Certified correlations of the spin-(1, ½, ½) Heisenberg distorted diamond chain

Each cell n ∈ ℤ has spins aₙ, bₙ and cₙ of lengths 1, ½ and ½ (ħ = 1), and

H = Σₙ [aₙ·bₙ + cₙ·aₙ₊₁ + 0.25 bₙ·cₙ + 1.5 (aₙ·cₙ + bₙ·aₙ₊₁)].

Bound the mean of O = aₙ·cₙ, averaged over n, in every ground state, and then other correlations.

Bounds, including those on probabilities, are rounded outwards (lower ones down, upper ones up). Widths and probabilities come from the printed bounds.

The spectrum of O runs from −1 to 0.5. A matrix-product state of bond dimension χ = 48 has energy at most U = −3.5149 per cell. A ground state of H is a trial state for H + tΣₙO, so if that operator's energy is at least L(t), then t⟨O⟩ ≥ L(t) − U.

For t = −1, that operator is the sum of the translates of

K = a₁·b₁ + c₁·a₂ + 0.25 b₁·c₁ + 0.5 a₁·c₁ + 1.5 b₁·a₂.

The sectors of K begin at −1.9375 for total spin 0, −2.9923 for 1, −1.341 for 2 and 2.0625 for 3. So ⟨O⟩ ≤ (−2.993 + 3.5149)/(−1) ≤ −0.521.

Averaged over translations, any state's density matrix on the consecutive sites a₁, b₁, c₁, a₂, b₂, c₂, a₃, b₃, c₃ (written a₁…c₃) has equal marginals on its first and last six spins. Minimizing the energy over all such matrices, at round values of t picked with hindsight from the optimization below, gives:

t | L(t) | ⟨O⟩
−2 | −2.593 | ≤ −0.460
−1 | −2.875 | ≤ −0.639
−0.5 | −3.197 | ≤ −0.635
1 | −4.461 | ≥ −0.947
2 | −5.394 | ≥ −0.940
5 | −8.305 | ≥ −0.959

With t optimized for each side, and shown rounded, the interval closes as follows. Each row rests on separate certificates, which are not printed. Widths are fractions of the operator's spectral range.

best cluster tried of each length, by L(0) | L(0) | best t (lower, upper) | ⟨O⟩ | width | time
a₁…a₂ | −3.747 | 14, −1.153 | −0.998 to −0.528 | 31% | 0.3 s
b₁…c₂ | −3.733 | 5.95, −1.09 | −0.989 to −0.473 | 34% | 0.07 s
a₁…c₂ | −3.733 | 6.0, −1.19 | −0.985 to −0.530 | 30% | 0.2 s
a₁…a₃ | −3.589 | 1.74, −0.73 | −0.944 to −0.653 | 19% | 0.3 s
a₁…b₃ | −3.586 | 1.63, −0.7337 | −0.939 to −0.654 | 19% | 0.4 s
a₁…c₃ | −3.586 | 1.63, −0.7337 | −0.939 to −0.654 | 19% | 1 s

Without any U, a₁…c₃ allows −1 to 0.5; with U = −2.437 (χ = 1), −1 to 0.073; with U = −2.994 (χ = 2), −1 to −0.221; with U = −3.444 (χ = 4), −0.970 to −0.570.

The same method bounds other means. The last two columns, from the density matrix that gives L(0) and from the trial state, are uncertified.

operator | spectral range | proved on a₁…c₃ | width | at L(0) | trial state
aₙ·bₙ | 1.5 | −0.772 to −0.375 | 26% | −0.588 | −0.537
bₙ·cₙ | 1 | 0.181 to 0.25 | 6.9% | 0.235 | 0.228
aₙ·cₙ | 1.5 | −0.939 to −0.654 | 19% | −0.823 | −0.833
cₙ·bₙ₊₁ | 1 | 0.083 to 0.234 | 15% | 0.186 | 0.130
aₙ·aₙ₊₁ | 3 | 0.573 to 0.949 | 13% | 0.809 | 0.684
bₙ·bₙ₊₁ | 1 | 0.122 to 0.245 | 12% | 0.202 | 0.171
aₙ·bₙ₊₁ | 1.5 | −0.580 to −0.138 | 29% | −0.399 | −0.216
bₙ·cₙ₊₁ | 1 | 0.186 to 0.25 | 6.4% | 0.233 | 0.223
aₙ·cₙ₊₁ | 1.5 | −0.580 to −0.200 | 25% | −0.399 | −0.287

These averages over n have consequences. The spins aₙ and bₙ add up to ½ with mean probability 58.3 to 84.8%. The term 0.25 bₙ·cₙ has a positive mean energy, at least 0.045. The spins aₙ and cₙ are entangled for at least some n, as −0.654 < −0.5, the limit for separable states.